Exactly solvable pieces for the SU(5) Heisenberg model on a bond-depleted body-centred cubic lattice, J = (1, 1, 1/2, 1)

SU(5) spins, each with five colours, sit on an infinite body-centred cubic lattice with 1/6 of its bonds removed. Its 3D cell has three sites (A1, A2, B), and A2(1,1,0) is A2 shifted by (1,1,0) cells. Each cell's ten bonds form four symmetry classes:
class 1, J₁ = 1: A1–A2, A1–A2(1,1,0) (making chains)
class 2, J₂ = 1: A1–B, A2–B(0,0,1) (making three-site paths)
class 3, J₃ = 1/2: B–B(1,0,0), B–B(0,1,0) (making sheets)
class 4, J₄ = 1: A1–A1(1,0,0), A1–A1(0,1,0), A2–A2(1,0,0), A2–A2(0,1,0) (making sheets)
H = Σ J Pᵢⱼ counts each bond once, and Pᵢⱼ swaps two sites' colours. Bound the ground-state energy per site, e.

Decimal bounds are rounded outwards (lower ones down, upper ones up). Gaps and percentages come from the printed numbers.

Let pₖ be the mean of ⟨P⟩ over class k. The classes have 2/3, 2/3, 2/3 and 4/3 bonds per site, so e = (2/3)p₁ + (2/3)p₂ + (1/3)p₃ + (4/3)p₄. An operator inequality on a small piece, averaged over its symmetry copies, constrains p₁, p₂, p₃ and p₄ in any state. Minimizing e under such constraints gives a lower bound. A piece's sites are numbered as listed. The sum C of all swaps within a set equals Σ (column − row) over the boxes of its Young diagram, which has at most five rows, and subsets' diagrams combine by the Littlewood–Richardson rule. Diagrams are given by row lengths, in the order of the C terms.

Single bonds allow −1 ≤ p₁, p₂, p₃, p₄ ≤ 1, so e ≥ −3, with the optimum p = (−1, −1, −1, −1).

Stars.
(a) On the six-arm star {B, A1, A2(0,0,−1), B(1,0,0), B(−1,0,0), B(0,1,0), B(0,−1,0)}, P₁₂+P₁₃+P₁₄+P₁₅+P₁₆+P₁₇ = C(1…7) − C(2…7) has minimum −4, at [2,2,1³] [2,2,1,1] (C = −9, −5) and [3,1⁴] [3,1³] (C = −7, −3), and next −3, for example at [2³,1] [2³] (C = −6, −3). Its bonds 1–2, 1–3 (class 2) and 1–4, 1–5, 1–6, 1–7 (class 3) give 2p₂ + 4p₃ ≥ −4, which the last optimum's −6 violates.
(b) On the seven-arm star {A1, A2, B, A1(1,0,0), A1(−1,0,0), A1(0,1,0), A1(0,−1,0), A2(1,1,0)}, P₁₂+P₁₃+P₁₄+P₁₅+P₁₆+P₁₇+P₁₈ = C(1…8) − C(2…8) has minimum −4, at [2³,1,1] [2³,1] (C = −10, −6), [3,2,1³] [3,2,1,1] (C = −7, −3) and [4,1⁴] [4,1³] (C = −4, 0), and next −3. Its bonds 1–2, 1–8 (class 1), 1–3 (class 2) and 1–4, 1–5, 1–6, 1–7 (class 4) give 2p₁ + p₂ + 4p₄ ≥ −4, which the last optimum's −7 violates.
By p₂ ≥ −1, (a) and (b), e = (1/6)p₂ + (1/12)(2p₂ + 4p₃) + (1/3)(2p₁ + p₂ + 4p₄) ≥ −1/6 − 1/3 − 4/3 = −11/6, now at p = (0, −1, −1/2, −3/4).

Complete multipartite pieces.
(c) On the complete bipartite graph of 2 + 4 sites {A1, A2(1,0,0), A2, A1(1,0,0), A1(0,−1,0), A2(1,1,0)}, P₁₃+P₁₄+P₁₅+P₁₆+P₂₃+P₂₄+P₂₅+P₂₆ = C(1…6) − C(3…6) − C(1,2) has minimum −6, at [2,1⁴] [2,1,1] [1,1] (C = −9, −2, −1), and next −4, for example at [2,2,1,1] [2,2] [1,1] (C = −5, 0, −1). Its bonds 1–3, 1–6, 2–4, 2–5 (class 1) and 1–4, 1–5, 2–3, 2–6 (class 4) give 4p₁ + 4p₄ ≥ −6, which the last optimum's −3 satisfies.
They gain nothing, as p = (0, −1, −1/2, −3/4) still satisfies all 5 inequalities kept for these pieces. The others aren't listed here.

Trial states give upper bounds.
A group of n sites, antisymmetrized in n colours, has P = −1 inside. Between groups of n and m sites with s colours in common, ⟨P⟩ = s/(nm).
Colour {A1, A2, A1(0,−1,0), A2(0,−1,0)} with 1,2,3,4, {B, A2(0,0,−1), B(0,1,0), A2(0,1,−1)} with 1,2,3,5 and {A1(0,0,1), B(0,0,1), A1(0,1,1), B(0,1,1)} with 1,2,4,5, and repeat by (2,0,0), (1,1,1) and (0,2,0). Then p₁ = (2 × (−1) + 6 × 3/16)/8 = −7/64, p₂ = (4 × (−1) + 4 × 3/16)/8 = −13/32, p₃ = (2 × (−1) + 4 × 3/16 + 2 × 1/4)/8 = −3/32 and p₄ = (4 × (−1) + 8 × 3/16 + 4 × 1/4)/16 = −3/32, so e ≤ −1/2 = −0.5.
Colour {A1, A2, A1(−1,0,0), B(0,0,1), A1(−1,−1,0)} with 1,2,3,4,5 and {B, A2(0,0,−1), B(0,−1,0), A2(0,−1,−1)} with 1,2,3,4, and repeat by (1,2,0), (1,1,1) and (1,−1,0). Then p₁ = (2 × (−1) + 4 × 1/5)/6 = −1/5, p₂ = (3 × (−1) + 3 × 1/5)/6 = −2/5, p₃ = (−1 + 4 × 1/5 + 1/4)/6 = 1/120 and p₄ = (3 × (−1) + 8 × 1/5 + 1/4)/12 = −23/240, so e ≤ −21/40 = −0.525.
Random colours have e = 3/5, and the second state gains 9/8 on that.

Each row keeps the pieces above it, except in the last column. Gaps run from the exact fractions above to the −21/40 of the second state, relative to that gain.
pieces added | inequalities kept for these pieces (the strongest for each left side) | e ≥ | gap | e ≥ from these and single bonds
single bonds | 8 | −3.0000 | 220% | −3.0000
stars | 22 | −1.8334 | 116% | −1.8334
complete multipartite pieces | 5 | −1.8334 | 116% | −2.6667
The last column also rests on:
  for complete multipartite pieces, e = (2/3)p₂ + (1/3)p₃ + (2/3)p₄ + (1/6)(4p₁ + 4p₄) ≥ −2/3 − 1/3 − 2/3 − 1 = −8/3
Of the inequalities kept in all rows together, 24 aren't printed above, as no bound in the table needs them.

So −1.8334 ≤ e ≤ −0.5250. The second state leaves slack 3/5 in p₂ ≥ −1, 97/30 in (a) and 169/60 in (b). Multiplied by 1/6, 1/12 and 1/3, that is 7.6%, 20.6% and 71.8% of the gap of 157/120. With e ≤ −21/40, the inequalities above force p₄ ≤ 0.732.

With unweighted pieces alone, the bound depends on the number of colours as follows:
colours | inequalities that decide | e ≥
2 | 2p₂ ≥ −1 (two-arm star); 2p₂ + 4p₃ ≥ −1 (six-arm star); 2p₁ + p₂ + 4p₄ ≥ −1 (seven-arm star) | −1/2
3 | p₂ ≥ −1 (bond); 2p₂ + 4p₃ ≥ −2 (six-arm star); 2p₁ + p₂ + 4p₄ ≥ −2 (seven-arm star) | −1
4 | p₂ ≥ −1 (bond); 2p₂ + 4p₃ ≥ −3 (six-arm star); 2p₁ + p₂ + 4p₄ ≥ −3 (seven-arm star) | −17/12
5 | p₂ ≥ −1 (bond); 2p₂ + 4p₃ ≥ −4 (six-arm star); 2p₁ + p₂ + 4p₄ ≥ −4 (seven-arm star) | −11/6
6 | p₂ ≥ −1 (bond); 2p₂ + 4p₃ ≥ −5 (six-arm star); 2p₁ + p₂ + 4p₄ ≥ −5 (seven-arm star) | −9/4
8 | p₁ ≥ −1 (bond); p₂ ≥ −1 (bond); p₃ ≥ −1 (bond); p₄ ≥ −1 (bond) | −3